Temple and Lehmann bounds for a Coulomb-plus-logarithmic potential for bottomonium in the p wave

In the continuum in three dimensions, H = −0.2∇² + V(r), in GeV and GeV⁻¹, for two quarks of mass 5, with V(r) = −0.1/r + 0.6 ln r. Bound the lowest level E with ℓ = 1, using N-term polynomials in r times r² e^(−1.25r) or in r² times r² e^(−0.35r²) as reduced radial functions. Errors are relative to the kinetic energy.

Bounds are rounded outwards (lower ones down, upper ones up), and Temple's parameter ρ is rounded down. Errors and the gap come from the printed numbers.

Temple's bound, E ≥ ⟨H⟩ − σ²/(ρ − ⟨H⟩) with σ² = ⟨H²⟩ − ⟨H⟩², follows from (H − E)(H − ρ) ≥ 0. It needs a ρ above ⟨H⟩ and no higher than the rest of this sector's spectrum. Interval arithmetic shows V + 0.4/r² ≥ 1.0512 + 0.0224518/sinh²(0.35r) − 1.0481982 sech²(0.35r). That Pöschl–Teller potential, a constant plus 0.2[α²s(s − 1)/sinh²(αr) − α²b(b + 1) sech²(αr)] with α = 0.35, s = 1.58 and b = 6.06, adds 0.2[−α²(b − s − 2n)²] to that constant for n nodes. It therefore has its second level at 1.0512 + 0.2[−(0.35·2.48)²] ≈ 0.9005, so take ρ = 0.9. For reference, node counting gives 0.593084344 < E < 0.593084345, with a kinetic energy near 0.332. The tables give the N-term Ritz upper bound, that state's variance and Temple bound, and Lehmann's lower bound. Brackets give errors from the middle of the node count's interval.

For u = r² e^(−1.25r), Hu/u = 0.9/r − 0.3125 + 0.6 ln r. ⟨1/r⟩ = 5/8 = 0.625 and ⟨ln r⟩ ≈ 0.589827, so ⟨H⟩ ≈ 0.6038962. The square is 0.81/r² − 0.5625/r + 0.09765625 + 0.36 ln²(r) + 1.08 ln(r)/r − 0.375 ln r, so ⟨H²⟩ ≈ 0.4218750 − 0.3515625 + 0.0976563 + 0.2049188 + 0.2293832 − 0.2211851 ≈ 0.381086 and σ² ≈ 0.016395. Temple subtracts 0.016395/0.29610 ≈ 0.05537.
With u normalized and ru added, the matrices of 1, H and H² are S ≈ [[1, 2], [2, 4.8]], H ≈ [[0.603896, 1.22279], [1.22279, 3.2547]] and G ≈ [[0.381086, 0.744663], [0.744663, 2.32422]]. From the unrounded entries, Ritz's equation is λ² − 1.57779λ + 0.587851 ≈ 0. Lehmann's bound, the best Temple bound in the span, is the root below ρ of det(G − ρH − λ(H − ρS)), here λ² − 3.30660λ + 1.59971 ≈ 0.
N | Ritz | its σ² | its Temple bound | Lehmann
1 | 0.604 (3.3%) | 0.0164 | 0.548 (14%) | 0.548 (14%)
2 | 0.604 (3.3%) | 0.0205 | 0.534 (18%) | 0.5885 (1.4%)
3 | 0.59538 (0.69%) | 0.00362 | 0.5834 (2.9%) | 0.5918 (0.39%)
4 | 0.593184 (0.030%) | 0.0000944 | 0.59287 (0.065%) | 0.59291 (0.053%)
6 | 0.593099 (0.0044%) | 0.0000605 | 0.59290 (0.056%) | 0.593024 (0.018%)
8 | 0.59308446 (0.000035%) | 1.001×10⁻⁶ | 0.5930811 (0.00098%) | 0.5930822 (0.00065%)
At N = 8 (0.2 s), the Ritz state's innermost 1% of probability carries 85% of σ², and its outermost 1% carries 7%. The node count's ρ = 0.92 would take Lehmann's bound to 0.5930826 (0.00053%).

For u = r² e^(−0.35r²), Hu/u = −0.1/r + 0.7 − 0.098r² + 0.6 ln r. ⟨1/r⟩ = 2√70/(15√π) ≈ 0.629380, ⟨r²⟩ = 25/7 ≈ 3.57143 and ⟨ln r⟩ ≈ 0.529916, so ⟨H⟩ ≈ 0.6050115. The square is 0.01/r² − 0.14/r + 0.49 + 0.0196r − 0.1372r² + 0.009604r⁴ + 0.36 ln²(r) − 0.12 ln(r)/r + 0.84 ln r − 0.1176r² ln r, so ⟨H²⟩ ≈ 0.0046667 − 0.0881132 + 0.4900000 + 0.0352453 − 0.4900000 + 0.1715000 + 0.1452241 − 0.0294346 + 0.4451293 − 0.3065646 ≈ 0.377653 and σ² ≈ 0.011614. Temple subtracts 0.011614/0.29499 ≈ 0.03937.
Adding r²u gives S ≈ [[1, 3.57143], [3.57143, 17.8571]], H ≈ [[0.605011, 2.13428], [2.13428, 12.6876]] and G ≈ [[0.377653, 1.30704], [1.30704, 9.91541]]. From the unrounded entries, Ritz's equation is λ² − 1.61632λ + 0.611714 ≈ 0. Lehmann's is λ² − 1.88880λ + 0.748483 ≈ 0.
N | Ritz | its σ² | its Temple bound | Lehmann
1 | 0.6051 (3.6%) | 0.0116 | 0.565 (8.5%) | 0.565 (8.5%)
2 | 0.605 (3.6%) | 0.01152 | 0.565 (8.5%) | 0.565 (8.5%)
3 | 0.59475 (0.50%) | 0.00390 | 0.581 (3.6%) | 0.5840 (2.7%)
4 | 0.5947 (0.49%) | 0.00359 | 0.582 (3.3%) | 0.5842 (2.7%)
6 | 0.59351 (0.13%) | 0.00168 | 0.5880 (1.5%) | 0.5887 (1.3%)
8 | 0.59326 (0.053%) | 0.000966 | 0.5901 (0.90%) | 0.5905 (0.78%)
At N = 8 (1.2 s), the Ritz state's innermost 1% of probability carries 64% of σ², and its outermost 1% carries 4%.

With ρ = 0.9, the tables give at best 0.5930822 ≤ E ≤ 0.59308446, a gap of 0.00068%.